Ground-state bootstrap of an anharmonic well in a magnetic field

A spinless particle of unit mass and charge moves in ℝ², with ħ = 1, in a uniform field B = 0.5 across the plane. H = ½(p − A)² + V, with A = ½B(−y, x) and
  V = 0.5x² + 0.25x⁴ − y² + 0.5y⁴ + 0.1xy².
Bound the ground energy E₀ on both sides.

Bounds, including those on V and trial energies, are rounded outwards (lower ones down, upper ones up). Widths, growth factors and percentages come from the printed numbers, and keep two significant digits.

Expanded,
  H = 0.5p_x² + 0.5p_y² − 0.25xp_y + 0.25yp_x + 0.25x⁴ + 0.5y⁴ + 0.1xy² + 0.53125x² − 0.96875y².
Means are averaged over the symmetry y → −y with complex conjugation. The equations of motion are
  i[H, x] = p_x + 0.25y
  i[H, y] = p_y − 0.25x
  i[H, p_x] = 0.25p_y − x³ − 0.1y² − 1.0625x
  i[H, p_y] = −0.25p_x − 2y³ − 0.2xy + 1.9375y
and stationarity gives
  O = y: ⟨p_y⟩ − 0.25⟨x⟩ = 0
  O = p_x: (20⟨p_y⟩ − 80⟨x³⟩ − 8⟨y²⟩ − 85⟨x⟩)/80 = 0
  O = xy: ⟨xp_y⟩ + ⟨yp_x⟩ − 0.25⟨x²⟩ + 0.25⟨y²⟩ = 0
  O = xp_x: (80⟨p_x²⟩ + 20⟨xp_y⟩ + 20⟨yp_x⟩ − 80⟨x⁴⟩ − 8⟨xy²⟩ − 85⟨x²⟩)/80 = 0
  O = yp_y: (80⟨p_y²⟩ − 20⟨xp_y⟩ − 20⟨yp_x⟩ − 160⟨y⁴⟩ − 16⟨xy²⟩ + 155⟨y²⟩)/80 = 0
No operator lowers the ground energy, so ⟨O†[H, O]⟩ ≥ 0:
  O = x − iy: −⟨xp_y⟩ + ⟨yp_x⟩ + 0.25⟨x²⟩ + 0.25⟨y²⟩ + 1 ≥ 0
  O = p_x + ip_y: (−20⟨p_x²⟩ − 20⟨p_y²⟩ + 80⟨x³p_y⟩ − 160⟨y³p_x⟩ − 16⟨xyp_x⟩ + 8⟨y²p_y⟩ + 85⟨xp_y⟩ + 155⟨yp_x⟩ + 120⟨x²⟩ + 240⟨y²⟩ + 8⟨x⟩ − 35)/80 ≥ 0
  O = p_x − ip_y: (20⟨p_x²⟩ + 20⟨p_y²⟩ − 80⟨x³p_y⟩ + 160⟨y³p_x⟩ + 16⟨xyp_x⟩ − 8⟨y²p_y⟩ − 85⟨xp_y⟩ − 155⟨yp_x⟩ + 120⟨x²⟩ + 240⟨y²⟩ + 8⟨x⟩ − 35)/80 ≥ 0
  O = p_x − ix: (−160⟨p_x²⟩ + 40⟨xp_y⟩ − 40⟨yp_x⟩ − 160⟨x⁴⟩ − 16⟨xy²⟩ + 70⟨x²⟩ + 165)/160 ≥ 0
  O = p_y − iy: (−160⟨p_y²⟩ + 40⟨xp_y⟩ − 40⟨yp_x⟩ − 320⟨y⁴⟩ − 32⟨xy²⟩ + 790⟨y²⟩ + 16⟨x⟩ − 75)/160 ≥ 0
Products of x and p are Weyl-ordered.

The lowest Landau level and V ≥ −0.506, which a sum of squares proves, give E₀ ≥ −0.256. With mixed moments, H equals 0.17 + v†Gv, where the positive pivots of G's Gaussian elimination show that it is a sum of squares:
  v = (p_y, ip_x, y², x², iy, x, 1), G = [0.5, −0.147, 0, 0, −0.244, −0.125, 0; −0.147, 0.5, 0.04, −0.02, 0.125, 0.6, −0.008; 0, 0.04, 0.5, 0, 0.0047, 0.05, −0.548; 0, −0.02, 0, 0.25, −0.0023, 0, −0.102; −0.244, 0.125, 0.0047, −0.0023, 0.12725, 0.127, −0.0009; −0.125, 0.6, 0.05, 0, 0.127, 0.73525, −0.02; 0, −0.008, −0.548, −0.102, −0.0009, −0.02, 0.674], pivots ≈ 0.50, 0.46, 0.50, 0.25, 0.0020, 0.0070, 0.030
So E₀ ≥ 0.17.

By themselves, squares O†O with O above weight 2 add nothing, since their leading terms can't cancel. They count in the rows that impose both ⟨O†O⟩ ≥ 0 and ⟨O†[H, O]⟩ ≥ 0. The weights are 1 for x and y and 2 for each momentum. The table has the least and greatest ⟨H⟩ that the constraints allow, for all O up to a weight, from exactly checked semidefinite duals. The width between them is relative to E₀ − min V ≈ 1.22.

constraints | free moments | lower | upper | width | seconds
squares only | 16 | 0.20 | none | — | 0.02
both, weight 2 | 13 | 0.20 | 1.01 | 0.66 | 0.05
both, weight 3 | 27 | 0.700 | 0.85 | 0.12 | 0.1
both, weight 4 | 43 | 0.71550 | 0.730 | 0.012 | 0.6
both, weight 5 | 70 | 0.7156330 | 0.715658 | 2.0×10⁻⁵ | 2
both, weight 6 | 99 | 0.71563423 | 0.71563436 | 1.1×10⁻⁷ | 13

A trial state with 46 oscillator states a mode gives E₀ ≤ 0.71563426. With constraints left out at weight 4, each bound's distance from the opposite end of the best interval, [0.71563423, 0.71563426], grows by the factor in brackets:

restriction | lower | upper
momenta appear in no product | 0.694 (×160) | 1.01 (×20)
no product of two momenta | 0.7142 (×11) | 0.738 (×1.6)
no O above weight 2 mixes variables | 0.71471 (×6.9) | 0.736 (×1.4)
⟨O†[H, O]⟩ ≥ 0 only to weight 3, stationarity kept | 0.700 (×120) | 0.85 (×9.4)
⟨O†O⟩ only to weight 3 | 0.701 (×110) | 0.809 (×6.5)

With ⟨H⟩ at most the trial state's energy, the constraints bound other means, beside uncertified values.

mean of | certified at weight 4 | an optimum with squares only
L = xp_y − yp_x | [0.02136, 0.02215] | 0.081
x² + y² | [0.9484, 0.9515] | 1.50
x | [−0.03071, −0.03049] | −0.050
x² − y² | [−0.2540, −0.2508] | −0.69
(x² + y²)² | [1.6056, 1.6123] | 2.27

The trial states (x + iy)ᵐ exp(−(x² + y²)/4v) have energies
  m = 0: 0.25/v − 0.4375v + 2.25v² ≤ 0.809 at v = 0.42
  m = 1: 0.5/v − 0.25 − 0.875v + 6.75v² ≤ 1.699 at v = 0.36
At B = 0, weight 4 and a trial state put the ground energy in [0.68831, 0.68845], so the diamagnetic shift is in [0.027184, 0.027325]. Keeping the zero-field state adds B²⟨x² + y²⟩/8 ≈ 0.03005, which is 10% above the shift's upper bound. In other fields, at weight 4:

B | E₀ | ⟨xp_y − yp_x⟩
0.25 | [0.695, 0.711] | [0.0088, 0.0143]
0.75 | [0.748, 0.762] | [0.028, 0.043]
1 | [0.794, 0.806] | [0.040, 0.057]